Gap of an XYZ ferromagnet at its factorizing field on the square–octagon lattice

Spins ½ sit on the square–octagon lattice (each site has 2 square bonds and 1 linking bond). H sums a term h over the bonds: P + 2Q on square bonds and (1/2)P + (1/2)Q on linking bonds, where P projects on |↑↑⟩ − 3|↓↓⟩ and Q on the singlet. Bound the least nonzero level Δ in the limit of large tori.

All bounds are rounded outwards (lower ones down, upper ones up). The percentage width comes from the printed bounds.

In Pauli matrices, h = 3/4 − (13/20)XX′ − (7/20)YY′ − (1/4)ZZ′ − (1/5)(Z + Z′) on square bonds and h = 1/4 − (1/5)XX′ − (1/20)YY′ − (1/10)(Z + Z′) on linking bonds. The two uniform products of |↑⟩ ± (√3/3)|↓⟩ have zero energy, and overlap by 1/2 per site.

Upper bounds. Call one ground state's spin 0 and the orthogonal spin 1. Then h on square bonds gives 01 the energy 13/10 and 11 the energy 2/5, with amplitude −7/10 for 01 ↔ 10 and −√3/5 for 01 ↔ 11; h on linking bonds gives 01 the energy 2/5 and 11 the energy 1/5, with amplitude −1/10 for 01 ↔ 10 and −√3/10 for 01 ↔ 11. Waves of a few flips become orthogonal to both ground states on large tori. One flip spread evenly over all sites costs 2 × 3/5 + 1 × 3/10 = 3/2. The normalized uniform waves of one flip, two on square bonds and two on linking bonds have the matrix [[3/2,−2√3/5,−√6/10], [−2√3/5,19/5,0], [−√6/10,0,27/5]], whose lowest level gives Δ ≤ 1.30. Bloch waves of all configurations within 1, 2, 3, 4, 5 moves of one flip (10, 32, 113, 429, 1673 per cell, 0.6 s) give 1.30, 1.10, 0.978, 0.965, 0.961, and 38.5% of the best one's weight is on single flips.

Lower bounds come from H² ≥ γH. In H², products of disjoint bonds are ≥ 0, and adjacent ones obey {h,h′} ≥ −c(h + h′), with c set by the worse parity sector of three spins:
linking then square, on ↓↑↑, ↑↓↑, ↑↑↓, ↓↓↓: h + h′ = [[7,−5,0,−6], [−5,25,−20,0], [0,−20,21,−3], [−6,0,−3,27]]/20, {h,h′} = [[10,−55,59,−42], [−55,100,−60,45], [59,−60,20,−57], [−42,45,−57,162]]/200, c = 0.3886 ≤ 0.389
square then square, on ↓↑↑, ↑↓↑, ↑↑↓, ↓↓↓: h + h′ = [[11,−10,0,−3], [−10,20,−10,0], [0,−10,11,−3], [−3,0,−3,18]]/10, {h,h′} = [[20,−110,109,−57], [−110,200,−110,60], [109,−110,20,−57], [−57,60,−57,162]]/100, c = 89/110
Also h ≤ h² ≤ 2h on square bonds and h² = (1/2)h on linking bonds. So the weakest bonds, the square ones, are left with γ = 1 − 2 × 0.389 − 2 × 89/110 ≈ −1.4, which proves nothing.

Knabe's argument squares the star of bonds at each site, which counts each adjacent pair once and each h² twice. The star of 3 has gap ≥ 0.37. Then the weakest bonds, the square ones, are left with γ = 0.37 + 0.37 − 2 ≈ −1.3, which proves nothing.
The squares of bonds have gap ≥ 0.932 (a root of 25x³ − 275x² + 818x − 544). Square each instead, correct the count of h², and pay c for the adjacent pairs left over. Then the weakest bonds, the linking ones, are left with γ = 1/2 − 4 × 0.389 ≈ −1.1, which proves nothing.

A semidefinite program instead splits H² − γH, sharing out its nearby products and each P and Q among clusters so that every cluster's operator is ≥ 0:
clusters added | shapes so far | unknown weights | Δ ≥ | seconds
three connected sites | 2 | 6 | fails (≈ −0.71) | 0.01
a site with its neighbours and all their mutual bonds | 3 | 12 | 0.0878 | 0.02
loops of 4 and 8 sites | 5 | 26 | 0.362 | 0.6
all connected sets of 4 | 8 | 47 | 0.362 | 0.7
all connected sets of 5 | 15 | 133 | 0.418 | 0.8
Without the products of disjoint bonds, the last row would give 0.104.

So 0.418 ≤ Δ ≤ 0.961, a width of 57% of the upper bound.